Temple's bound for an excited level of He₂H₂⁵⁺ as a piece of the triangular lattice

Nuclei 1–4, of charges 2, 1, 1, 2, are fixed in the xy plane at (0,1), (1,0), (3,0) and (4,1), with x in units of 0.75 and y in units of 0.75√3. An electron in ℝ³, at distances r₁, …, r₄ from them, has H = −½Δ − 2/r₁ − 1/r₂ − 1/r₃ − 2/r₄ in atomic units. We enclose the lowest level E that transforms like x under C₂v, about the centroid, from a trial function's mean ⟨H⟩ and variance σ².

Bounds are rounded outwards (lower ones down, upper ones up), and gaps come from the printed numbers. Each basis's ⟨H⟩ and Eckart's numerator are rounded up, and ρ and Eckart's denominator down.

The point group C₂v makes the sites within {1,4} and {2,3} equivalent. The distances, which the sums use unrounded, are
site | to 1 | to 2 | to 3 | to 4 | others' charge/distance, summed
1 | 0 | 1.5 | 2.60 | 3 | 1.72
2 | 1.5 | 0 | 1.5 | 2.60 | 2.77

All trial functions below have E's symmetry. If ρ is at most the next level of that symmetry, then ⟨(H−E)(H−ρ)⟩ ≥ 0, so E ≥ ⟨H⟩ − σ²/(ρ − ⟨H⟩) once ⟨H⟩ < ρ. Birman–Schwinger with N Sturmian shells on each of the 4 sites and a bounded tail certifies these floors under the first three such levels:
N | lowest | second | third | time
2 | −5.58 | −3.56 | −2.75 | 10 ms
4 | −4.17 | −2.47 | −1.79 | 10 ms
6 | −3.87 | −2.28 | −1.64 | 20 ms
8 | −3.80 | −2.24 | −1.61 | 70 ms
12 | −3.75 | −2.22 | −1.60 | 1.1 s
15 | −3.738 | −2.209 | −1.596 | 3.2 s
So take ρ = −2.21.

As a first trial function u, add up
2e^(−0.4rᵢ²) + 10e^(−2rᵢ²) + 7e^(−12rᵢ²) for i = 1, and its negative for i = 4;
e^(−0.4rᵢ²) + 2e^(−2rᵢ²) for i = 2, and its negative for i = 3.
With T = −½Δ and V = T − H, normalized u has ⟨T⟩ = 2.10, ⟨V⟩ = 5.76, ‖Tu‖² = 14.72, 2⟨Tu,Vu⟩ = 44.87 and ⟨V²⟩ = 47.50. So ⟨H⟩ is in [−3.66, −3.65] and σ² = ‖Hu‖² − ⟨H⟩² ≈ 14.72 − 44.87 + 47.50 − 13.39, from unrounded integrals, is at most 3.96, which gives E ≥ −3.66 − 3.96/1.44 ≥ −6.41.

Now give each site Gaussians with exponents 0.04×2.5ʲ, j = 0–32 for s, 0–16 for p, 0–7 for d and 2–5 for f, and keep their combinations of that symmetry; the interval integrals take 3.7 s. Temple uses the Ritz vector, and Lehmann's bound is Temple's maximized over the basis, which grows in j or in angular momentum, whichever gives the smaller σ². The split is the percentage of σ² within 0.06 of a site, from 0.06 to 0.6, and beyond 0.6 (uncertified).
basis | size | ⟨H⟩ | σ² ≤ | split | Temple | Lehmann | its gap/(−E)
s, j≤4 | 10 | −3.527 | 4.38 | 39/52/9 | −6.86 | −5.30 | 48%
s, j≤7 | 16 | −3.698 | 3.05 | 86/12/2 | −5.75 | −4.68 | 26%
s, j≤11 | 24 | −3.703 | 0.666 | 88/4/8 | −4.15 | −4.06 | 9.6%
s, j≤16 | 34 | −3.7033 | 0.139 | 44/18/38 | −3.797 | −3.786 | 2.2%
sp, j≤16 | 102 | −3.7240 | 0.0651 | 92/3/5 | −3.767 | −3.758 | 0.91%
sp, j≤21 | 112 | −3.72404 | 0.0115 | 57/14/29 | −3.7317 | −3.7308 | 0.18%
sp, j≤26 | 122 | −3.72404 | 0.00590 | 16/27/57 | −3.7280 | −3.7269 | 0.077%
spd, j≤26 | 170 | −3.724482 | 0.000898 | 70/9/21 | −3.72508 | −3.72504 | 0.015%
spd, j≤32 | 182 | −3.724482 | 0.000323 | 16/25/59 | −3.72470 | −3.72467 | 0.0050%
spdf, j≤32 | 214 | −3.7244949 | 9.92×10⁻⁵ | 42/19/39 | −3.724561 | −3.724555 | 0.0016%
In the last row Temple's bound is 9.92×10⁻⁵/1.51 ≈ 6.6×10⁻⁵ under ⟨H⟩, and beats the Sturmian floor −3.738.

Raising the top exponent from 93132 to 9.1×10⁶ divides σ² by 5.7 and lifts Temple's bound by 0.035, while the unrounded ⟨H⟩ moves by 2×10⁻⁸. A missing cusp costs variance in proportion to (charge × ψ)² at the site. The best ψ has |ψ| = 1.1 at {1,4} and |ψ| = 0.18 at {2,3}, which, counting every site, predicts shares of 99% and 1%; within 0.06 of the sites, the row sp, j≤16 has 99% and 1%. In the row s, j≤7, Lehmann's vector cuts Temple's error, measured from −3.7244949, 2.1-fold although only 57% of it is the wanted state; 34% is the last row's second Ritz state, at −2.20.

Leaving out some of the 214 functions moves the two unrounded bounds as follows:
left out | ⟨H⟩ rises by | Lehmann falls by
j>11 | 2.3×10⁻⁵ | 0.15
exponents up to 0.1 | 9.5×10⁻⁸ | 2.0×10⁻⁷
p | 0.00078 | 0.0041
d | 0.00036 | 0.0016
f | 1.2×10⁻⁵ | 0.00011
those on {1,4} | 0.35 | 0.35
those on {2,3} | 0.0049 | 0.0035

With ρ = −3.56 from N = 2, Temple's last gap would be 0.00060 in place of 6.6×10⁻⁵. Lehmann's method with two levels under ρ = −1.6 gives E ≥ −3.724538. Its floor for the second level of this symmetry, with the second Ritz value, puts that level in [−2.203102, −2.203042], which is [1.52139, 1.52150] above E. By Eckart's inequality, at most (⟨H⟩ − E)/(ρ − E) ≤ 4.4×10⁻⁵/1.51 ≤ 3.0×10⁻⁵ of the last Ritz vector's squared norm lies outside the true state. Altogether −3.724538 ≤ E ≤ −3.7244949.